Building the Kantorovich potential of three electrons on 8 sites of a simple cubic lattice

A finite lattice model has three electrons, at most one per site. The sites are A (1,1,0), B (1,2,0), C (2,0,1), D (0,1,1), E (1,1,1), F (2,1,1), G (1,2,1), H (2,1,2). The Coulomb pair energy 60/r is rounded to w = 60, 42, 35, 30, 27, 24 at squared distances r² = 1, 2, 3, 4, 5, 6. The mean occupations are ρ = A 0.2, B 0.2, C 0.9, D 0.2, E 0.3, F 0.7, G 0.2, H 0.3. A plan is a mixture of configurations (lists of occupied sites) with these means, and V is the least mean repulsion of any plan. No quantum state with these occupations has less.

The pair energies are
   B  C  D  E  F  G  H
A 60 35 42 60 42 42 27
B    24 35 42 35 60 24
C       27 42 60 27 42
D          60 30 42 27
E             60 60 42
F                42 60
G                   35

Given any potential u on the sites, call a configuration's repulsion minus its sum of u its net energy. If c is the lowest of the 56 net energies, averaging gives V ≥ c + Σ u_i ρ_i. Start from the Fermi–Amaldi potential, 2/3 of Σ_{j≠i} w_ij ρ_j, rounded: u = A 77, B 65, C 60, D 63, E 91, F 80, G 74, H 77. The lowest is BEH, with c = 108 − 65 − 91 − 77 = −125, so V ≥ −125 + 216.2 = 91.2.

If every lowest configuration has at most k electrons in a set S, but ρ(S) > k, raising u on S by δ gains δ(ρ(S) − k), until a fuller configuration ties. Each step scans many sets for an S with a large gain. It lists the configurations that are lowest, then one that ties with them soonest and its present net energy.
1. S = CF has ρ = 1.6 but gets none from BEH. BCH has 1 there, at 90 − 65 − 60 − 77 = −112, so δ = 13. Now u = (77, 65, 73, 63, 91, 93, 74, 77), c = −125, V ≥ 112.
2. S = CF has ρ = 1.6 but gets at most 1 from BCH, BEH. BCF has 2 there, at 119 − 65 − 73 − 93 = −112, so δ = 13. Now u = (77, 65, 86, 63, 91, 106, 74, 77), c = −138, V ≥ 119.8.
3. S = EFH has ρ = 1.3 but gets 1 from BCF, BCH, CDF. AFH has 2 there, at 129 − 77 − 106 − 77 = −131, so δ = 7. Now u = (77, 65, 86, 63, 98, 113, 74, 84), c = −145, V ≥ 121.9.
4. S = E has ρ = 0.3 but gets none from AFH, BCF, BCH, CDF. CEH has 1 there, at 126 − 86 − 98 − 84 = −142, so δ = 3. Now u = (77, 65, 86, 63, 101, 113, 74, 84), c = −145, V ≥ 122.8.
5. S = ACEF has ρ = 2.1 but gets at most 2 from AFH, BCF, BCH, CDF, CEH. ACF has 3 there, at 137 − 77 − 86 − 113 = −139, so δ = 6. Now u = (83, 65, 92, 63, 107, 119, 74, 84), c = −157, V ≥ 123.4.
6. S = G has ρ = 0.2 but gets none from ACF, AFH, BCF, CDF, CEH. CFG has 1 there, at 129 − 92 − 119 − 74 = −156, so δ = 1. Now u = (83, 65, 92, 63, 107, 119, 75, 84), c = −157, V ≥ 123.6.
7. S = ABDEG has ρ = 1.1 but gets 1 from ACF, AFH, BCF, CDF, CEH, CFG. BCE has 2 there, at 108 − 65 − 92 − 107 = −156, so δ = 1. Now u = (84, 66, 92, 64, 108, 119, 76, 84), c = −158, V ≥ 123.7.

The lowest configurations can now be mixed into ρ, and such a plan attains the bound:
probability | configuration | repulsion | sum of u
0.2 | CDF | 27 + 60 + 30 = 117 | 275
0.2 | CEH | 42 + 42 + 42 = 126 | 284
0.2 | CFG | 60 + 27 + 42 = 129 | 287
0.1 | ACF | 35 + 42 + 60 = 137 | 295
0.1 | AFH | 42 + 27 + 60 = 129 | 287
0.1 | BCE | 24 + 42 + 42 = 108 | 266
0.1 | BCF | 24 + 35 + 60 = 119 | 277
Hence V = 0.2·117 + 0.2·126 + 0.2·129 + 0.1·137 + 0.1·129 + 0.1·108 + 0.1·119 = 123.7, which is 38.3 below the mean field, Σ_{i<j} w_ij ρ_i ρ_j = 162. Relative to that 38.3, the gap was 85% initially, 10% after step 2, 2.3% after step 4 and 0.26% after step 6.